A one-dimensional cluster A₂BC with contact forces

The real line holds two bosons A of mass 1, one particle B of mass 4 and one particle C of mass 4. H = Σpᵢ²/2mᵢ + Σgᵢⱼδ(xᵢ − xⱼ) over six pairs (ħ = 1), where g(AA) = −2, g(AB) = −2, g(AC) = −1 and g(BC) = 0. Is A₂BC stable, and where is the bottom E of its spectrum?

Decimal bounds, including those on the margin of stability, are rounded outwards (lower ones down, upper ones up). Percentages come from the printed bounds.

A pair of reduced mass μ has the cusp exp(−κ|x|), with κ = −μg: κ(AA) = 2 × 1/2 = 1, κ(AB) = 2 × 4/5 = 8/5, κ(AC) = 1 × 4/5 = 4/5 and κ(BC) = 0 × 2 = 0. So A₂ is bound at −½ × 1 × 2 = −1, AB is bound at −½ × 8/5 × 2 = −8/5 and AC is bound at −½ × 4/5 × 1 = −2/5.

Hall–Post: the internal kinetic energy is the sum of the pairs' relative ones with weights (mᵢ + mⱼ)/10, and each weight divides that pair's energy. That gives E ≥ −1/(1/5) − 2 × (8/5)/(1/2) − 2 × (2/5)/(1/2) = −13.

Barta: E is at least the least Hψ/ψ of any positive ψ. The product ψ of the six cusps cancels every δ, and decays in each gap at the rate a = Σκ of the pairs spanning it. With vᵢ = −∂ᵢ ln ψ/mᵢ, the six orderings up to reflection have
ordering | a | v | Hψ/ψ = −Σ½mv² | probability, rounded to sum to 1
AABC | 17/5, 24/5, 8/5 | −17/5, −7/5, 4/5, 2/5 | −289/50 − 49/50 − 32/25 − 8/25 = −209/25 | 0.1729
AACB | 17/5, 24/5, 16/5 | −17/5, −7/5, 2/5, 4/5 | −289/50 − 49/50 − 8/25 − 32/25 = −209/25 | 0.0865
ABAC | 17/5, 17/5, 8/5 | −17/5, 0, 9/5, 2/5 | −289/50 − 81/50 − 8/25 = −193/25 | 0.2442
ABCA | 17/5, 17/5, 17/5 | −17/5, 0, 0, 17/5 | −289/50 − 289/50 = −289/25 | 0.1149
ACAB | 17/5, 17/5, 16/5 | −17/5, 0, 1/5, 4/5 | −289/50 − 1/50 − 32/25 = −177/25 | 0.1221
BAAC | 16/5, 17/5, 8/5 | −4/5, −1/5, 9/5, 2/5 | −32/25 − 1/50 − 81/50 − 8/25 = −81/25 | 0.2594
The least value, in ABCA, proves E ≥ −289/25 = −11.5600. The probabilities go as 1/Πa, and averaging with their unrounded values gives E ≤ −19737/2785 ≤ −7.0868.

The v need not be a gradient. Squaring ∂ᵢ + mᵢvᵢ proves E ≥ −max Σ½mv² whenever the separation speeds of two neighbours, before and after their exchange, add up to at least −2g: 4 for AA, 4 for AB, 2 for AC and 0 for BC. The optimum rounds to this, with v reversed and negated in mirror images.
ordering | v | Σ½mv²
AABC | −3.32, −1.32, 0.7, 0.46 | 7.7856
AACB | −3.31, −1.31, 0.46, 0.7 | 7.7393
ABAC | −3.14, −0.4, 1.58, 0.79 | 7.7462
ABCA | −2.78, 0, 0, 2.79 | 7.75625
ACAB | −3.16, −0.32, −0.09, 1.13 | 7.75545
BAAC | −1.42, −0.16, 1.84, 1 | 7.7384
In ABCA, for instance, AB has 2.78 + 1.22 = 4 with BACA, BC has 0 + 0 = 0 with ACBA and CA has 2.79 − 0.79 = 2 with ABAC. Hence E ≥ −7.7856.

For an upper bound, let the rate in a gap depend freely on the two groups that it separates: a = 3.2 for A–ABC, 4.1 for B–A₂C, 2.5 for C–A₂B, 4.7 for A₂–BC and 4.1 for AB–AC.
ordering | probability, rounded to sum to 1 | v | Σ½mv² | contacts Σga
AABC | 0.1906 | −3.2, −1.5, 0.55, 0.625 | 7.631 | −6.4 − 9.4 = −15.8
AACB | 0.1163 | −3.2, −1.5, 0.15, 1.025 | 8.391 | −6.4 − 4.7 = −11.1
ABAC | 0.2185 | −3.2, −0.225, 1.6, 0.625 | 7.283 | −6.4 − 8.2 − 2.5 = −17.1
ABCA | 0.1707 | −3.2, −0.225, 0.225, 3.2 | 10.44 | −6.4 − 3.2 = −9.6
ACAB | 0.1333 | −3.2, −0.225, 0, 1.025 | 7.323 | −3.2 − 4.1 − 8.2 = −15.5
BAAC | 0.1706 | −1.025, 0, 1.6, 0.625 | 4.163 | −8.2 − 8.2 − 2.5 = −18.9
The unrounded entries give E ≤ −7.4774, and sums of 3, 8 and 24 such functions, with identical particles told apart and then symmetrized, give −7.5394, −7.5626 and −7.5724 (1.2 s).

Against E ≤ −7.5724, relative gaps are 72% for Hall–Post, 53% for Barta and 2.4% for the unrounded v, whose bound is −7.7559 (10 ms). Uncertified, the optimum's multipliers (and the trial state) give probability 0.197 (0.213) to ABAC, 0.202 (0.193) to AABC and 0.224 (0.188) to ABCA, the trial state's three likeliest orderings, while ⟨δ⟩ is 1.74 (1.70) for AA, 2.17 (2.15) for AB, 1.67 (1.57) for AC and 1.36 (1.58) for BC.

The same bound on the fragments gives thresholds of at least −5.6137 for C + A₂B, at least −2.4020 for B + A₂C, at least −2.3608 for A + ABC, −2 for AB + AC and −1 for A₂ + BC. So A₂BC is stable, by at least 1.9587, or about 26% of |E|.